Magnetization curves of an Ising model on the strained honeycomb lattice, with J₁, J₂, J₃, J₄ and J₄′

The infinite strained honeycomb lattice has sites (0,0), (0,2), repeated with periods (1,3) and (−1,3), with metric R² = 4x² + y². Each site has a spin σ = ±1, and H = Σ J σᵢσⱼ, counting each pair once, with couplings labelled by symmetry class.

class | R² | example | pairs per site
1 | 4 | (0,0) to (0,2) | 1/2
2 | 5 | (1,−1) to (0,0) | 1
3 | 13 | (0,0) to (1,3) | 2
4 | 16 | (0,0) to (2,0) | 1
4′ | 16 | (0,−4) to (0,0) | 1/2

Bound the least energy per site E₀ at each magnetization M from 0 to 1, for (J₁, J₂, J₃, J₄, J₄′) = (20, 9, 6, 3, −4), (20, 5, 2, 8, 4), (5, 3, 1, −1, 1), (12, 5, 8, 5, 3) and (20, 15, 3, 3, 2).

With spatial averages M = ⟨σ⟩ and C = ⟨σᵢσⱼ⟩, the energy per site is E = (1/2)J₁C₁ + J₂C₂ + 2J₃C₃ + J₄C₄ + (1/2)J₄′C₄′. An inequality that holds in every state of a small cluster can be averaged over all the cluster's symmetry images. That makes it a linear constraint on these moments in any configuration, periodic or not. Below, a, b, c, … are the values on a cluster's sites, in order, and brackets give the classes of their pairs. Coexisting domains of two structures attain the chord between their points (M, E). Kanamori's method proves a chord to be E₀ by writing E minus the chord as a sum of nonnegative terms.

For (20, 9, 6, 3, −4), E = 10C₁ + 9C₂ + 12C₃ + 3C₄ − 2C₄′. A search of periodic cells suggests these structures, with moments (M, C₁, C₂, C₃, C₄, C₄′):
I: σ = −1 only where x + y ≡ 0 mod 4 (4-site cell); (0, −1, 0, 0, −1, 1); E = −15
II: σ = −1 only where y ≡ 0, 5 mod 9 (6-site cell); (1/3, −1/3, −1/3, −1/3, 1, 1); E = −28/3
III: σ = −1 only at (0,0), (2,2), with periods (2,6), (−2,6) (8-site cell); (1/2, 0, 0, 0, 0, 1); E = −2
IV: σ = +1 everywhere; (1, 1, 1, 1, 1, 1); E = 32

On the pair a (0,0), b (0,2) [in class 1], L₁ = ⟨(1−a)(1−b)⟩ = 1 − 2M + C₁ ≥ 0.
On the triangle a (1,−1), b (0,0), c (1,3) [ab in class 2; bc in 3; ac in 4′], ⟨(b+c−a)²⟩ = 3 − 2C₂ + 2C₃ − 2C₄′ ≥ 1, as the sum is odd, so L₂ = 1 − C₂ + C₃ − C₄′ ≥ 0.
On (1,−1), (0,0), (0,2) [bc in 1; ab in 2; ac in 3], (a+b+c)² ≥ 1 gives L₃ = 1 + C₁ + C₂ + C₃ ≥ 0.
On a (−1,−1), b (1,−1), c (0,0), d (0,2) [cd in 1; ac, bc in 2; ad, bd in 3; ab in 4], ⟨(a+b+c+d−1)²⟩ = 5 − 8M + 2C₁ + 4C₂ + 4C₃ + 2C₄ ≥ 1, so L₄ = 2 − 4M + C₁ + 2C₂ + 2C₃ + C₄ ≥ 0.
Chord I–II is exact, as E − (17M − 15) = (5/2)L₁ + (3/2)L₂ + (9/2)L₃ + 3L₄ + (1/2)(1 − C₄′) ≥ 0.
On (0,0), (1,3) [in class 3], L₅ = ⟨(1−a)(1−b)⟩ = 1 − 2M + C₃ ≥ 0.
On (1,−1), (0,0) [in class 2], L₆ = ⟨(1−a)(1−b)⟩ = 1 − 2M + C₂ ≥ 0.
Chord II–III is exact, as E − (44M − 24) = 7L₁ + 3L₄ + 6L₅ + 3L₆ + 2(1 − C₄′) ≥ 0.
On (0,0), (2,0) [in class 4], L₇ = ⟨(1−a)(1−b)⟩ = 1 − 2M + C₄ ≥ 0.
Chord III–IV is exact, as E − (68M − 36) = 10L₁ + 12L₅ + 9L₆ + 3L₇ + 2(1 − C₄′) ≥ 0.

So in a field, with energy E − hM, M = 0 for 0 < h < 17, M = 1/3 for 17 < h < 44, M = 1/2 for 44 < h < 68 and M = 1 for h > 68. A linear program at fixed M also bounds E₀, starting from the range that the one-site moment leaves each term alone (Fréchet's inequalities). The table gives its bound at the M of I, II and III as larger clusters are admitted, and the worst gap there, relative to the 15 by which I beats a random arrangement with the same M, which has E = 0.

M | 0 | 1/3 | 1/2 | gap
each term alone (Fréchet) | −36 | −40/3 | −2 | 140%
plus L on ≤ 3 sites | −16 | −40/3 | −2 | 27%
plus L on ≤ 4 sites | −15 | −28/3 | −2 | 0

For (20, 5, 2, 8, 4), E = 10C₁ + 5C₂ + 4C₃ + 8C₄ + 2C₄′. The candidates are:
V: σ = −1 only where 3x + 2y ≡ 0, 1, 3, 10 mod 12 (8-site cell); (0, −1, 0, 0, −1, −1); E = −20
VI: σ = −1 only where 3x − y ≡ 0, 1 mod 9 (6-site cell); (1/3, −1/3, −1/3, 1/3, −1/3, −1/3); E = −7
VII: σ = −1 only where 3x + 2y ≡ 0, 10 mod 12 (8-site cell); (1/2, 0, 0, 0, 0, 0); E = 0
IV: M = 1, E = 29

On (0,−4), (0,0) [in class 4′], L₈ = ⟨(1−a)(1−b)⟩ = 1 − 2M + C₄′ ≥ 0.
On (1,−1), (0,0), (2,0) [ab, ac in 2; bc in 4], (a+b+c)² ≥ 1 gives L₉ = 1 + 2C₂ + C₄ ≥ 0.
Chord V–VI is exact, as E − (39M − 20) = 8L₁ + 2L₄ + (11/2)L₇ + 2L₈ + (1/2)L₉ ≥ 0.
Chord VI–VII is exact, as E − (42M − 21) = 8L₁ + 2L₄ + L₆ + 6L₇ + 2L₈ ≥ 0.
Chord VII–IV is exact, as E − (58M − 29) = 10L₁ + 4L₅ + 5L₆ + 8L₇ + 2L₈ ≥ 0.
So M = 0 for 0 < h < 39, M = 1/3 for 39 < h < 42, M = 1/2 for 42 < h < 58 and M = 1 for h > 58. At M = 0 the linear program's bound, with Fréchet's inequalities always kept, drops from −20 to −21 without L₉. No other single L matters there.

For (5, 3, 1, −1, 1), E = (5/2)C₁ + 3C₂ + 2C₃ − C₄ + (1/2)C₄′. The candidates are:
VIII: σ = −1 only where y ≡ 0 mod 3 (2-site cell); (0, −1, −1, 1, 1, −1); E = −5
II: M = 1/3, E = −3
IX: σ = −1 only where y ≡ 2 mod 6 (4-site cell); (1/2, 0, 0, 0, 1, 0); E = −1
IV: M = 1, E = 7

On a (1,−1), b (0,0), c (0,2), d (1,3) [bc in 1; ab, cd in 2; ac, bd in 3; ad in 4′], ⟨(a+b+c+d−1)²⟩ = 5 − 8M + 2C₁ + 4C₂ + 4C₃ + 2C₄′ ≥ 1, so L₁₀ = 2 − 4M + C₁ + 2C₂ + 2C₃ + C₄′ ≥ 0.
Chord VIII–II is exact, as E − (6M − 5) = L₁ + L₃ + L₆ + (1/2)L₁₀ + (1 − C₄) ≥ 0.
Chord II–IX is exact, as E − (12M − 7) = 2L₁ + L₅ + 2L₆ + (1/2)L₁₀ + (1 − C₄) ≥ 0.
Chord IX–IV is exact, as E − (16M − 9) = (5/2)L₁ + 2L₅ + 3L₆ + (1/2)L₈ + (1 − C₄) ≥ 0.
So M = 0 for 0 < h < 6, M = 1/3 for 6 < h < 12, M = 1/2 for 12 < h < 16 and M = 1 for h > 16. At M = 0 the linear program's bound drops from −5 to −6 without L₃. No other single L matters there.

For (12, 5, 8, 5, 3), E = 6C₁ + 5C₂ + 16C₃ + 5C₄ + (3/2)C₄′. The candidates are:
X: σ = −1 only where y ≡ 0, 5 mod 6 (4-site cell); (0, −1, 1, −1, 1, −1); E = −27/2
XI: σ = −1 only where x − y ≡ 0 mod 3 (6-site cell); (1/3, −1/3, 1/3, −1/3, −1/3, −1/3); E = −47/6
VII: M = 1/2, E = 0
IV: M = 1, E = 67/2

On (0,0), (2,0), (1,3) [ac, bc in 3; ab in 4], (a+b+c)² ≥ 1 gives L₁₁ = 1 + 2C₃ + C₄ ≥ 0.
On a (1,−3), b (1,−1), c (0,0), d (2,0), e (0,2), f (2,2), add these lines, whose means follow the arrows:
  −(a + b + c + d + e + f) → −6M
  ab + ce + df → 3C₁
  bc + bd → 2C₂
  ac + ad + be + bf → 4C₃
  ef → C₄
Over 2⁶ states the least sum is −4, so L₁₂ = 4 − 6M + 3C₁ + 2C₂ + 4C₃ + C₄ ≥ 0.
Chord X–XI is exact, as E − (17M − 27/2) = (3/2)L₁ + L₅ + (3/2)L₁₀ + 4L₁₁ + L₁₂ ≥ 0.
Chord XI–VII is exact, as E − (47M − 47/2) = (7/2)L₁ + (5/2)L₄ + 11L₅ + (5/2)L₇ + (3/2)L₈ ≥ 0.
Chord VII–IV is exact, as E − (67M − 67/2) = 6L₁ + 16L₅ + 5L₆ + 5L₇ + (3/2)L₈ ≥ 0.
So M = 0 for 0 < h < 17, M = 1/3 for 17 < h < 47, M = 1/2 for 47 < h < 67 and M = 1 for h > 67. At M = 0 the linear program's bound drops from −27/2 to −20 without L₁₁. No other single L matters there.

For (20, 15, 3, 3, 2), E = 10C₁ + 15C₂ + 6C₃ + 3C₄ + C₄′. The candidates are:
VIII: M = 0, E = −17
XII: σ = −1 only at (1,−7), (−3,−3), (−1,−3), (1,−3), (3,−3), (−5,−1), (5,−1), (7,−1), (−2,0), (0,0), (2,0), (−4,2), (4,2), (6,2), (8,2), (−1,3), (1,3), (3,5), (0,6), (2,8), with periods (−4,12), (9,9) (48-site cell); (1/6, −2/3, −2/3, 5/12, 1/3, −1/6); E = −40/3
XIII: σ = −1 only where 9x − 2y ≡ 0, 2, 3, 5, 8, 17, 18, 27, 30, 32, 33, 35 mod 45 (30-site cell); (1/5, −3/5, −3/5, 1/3, 1/5, −1/15); E = −187/15
XIV: σ = −1 only where 3x − 7y ≡ 0, 6, 22, 28, 30, 46 mod 48 (16-site cell); (1/4, −1/2, −1/2, 1/4, 0, 0); E = −11
VI: M = 1/3, E = −23/3
VII: M = 1/2, E = 0
IV: M = 1, E = 35

On a (0,−4), b (2,−4), c (1,−3), d (1,−1), e (0,0), f (2,0), g (0,2), k (2,2), l (1,3), add:
  l − (g + k) − 2(a + b) − 3(e + f) − 4c − 5d → −20M
  4cd + eg + fk → 6C₁
  4(de + df) + 2(ac + bc) + gl + kl → 14C₂
  2(ce + cf) + ad + bd − (el + fl) → 4C₃
  2ef + ab → 3C₄
  ae + bf − 3dl → −C₄′
  ag + bk − 2cl → 0, in a further class 8, with R² = 36
Over 2⁹ states the least sum is −14, so L₁₃ = 14 − 20M + 6C₁ + 14C₂ + 4C₃ + 3C₄ − C₄′ ≥ 0.
Chord VIII–XII is not proved: E − (22M − 121/7) = (34/7)L₁ + (22/7)L₃ + (17/7)L₆ + (18/7)L₉ + (8/7)L₁₀ + (1/7)L₁₃ ≥ 0 falls 2/7 short, at moments (1/7, −5/7, −5/7, 3/7, 3/7, −1/7) for which no structure was found.
Chord XII–XIII is not proved: E − (26M − 125/7) = (32/7)L₁ + (10/7)L₃ + (9/7)L₆ + (12/7)L₉ + (10/7)L₁₀ + (3/7)L₁₃ ≥ 0 falls 4/21 short.
Chord XIII–XIV is exact, as E − ((88/3)M − 55/3) = (13/3)L₁ + (1/3)L₆ + L₉ + (5/3)L₁₀ + (2/3)L₁₃ ≥ 0.
Chord XIV–VI is exact, as E − (40M − 21) = 7L₁ + 2L₄ + 7L₆ + L₉ + L₁₀ ≥ 0.
Chord VI–VII is exact, as E − (46M − 23) = 7L₁ + 3L₄ + 9L₆ + L₈ ≥ 0.
Chord VII–IV is exact, as E − (70M − 35) = 10L₁ + 6L₅ + 15L₆ + 3L₇ + L₈ ≥ 0.
So M = 1/4 for 88/3 < h < 40, M = 1/3 for 40 < h < 46, M = 1/2 for 46 < h < 70 and M = 1 for h > 70. This leaves out the structures next to an unproved chord. At M = 0 the linear program's bound drops from −17 to −55/3 without L₃ and −97/5 without L₉. No other single L matters there.

The searches whose results were kept took 1 s.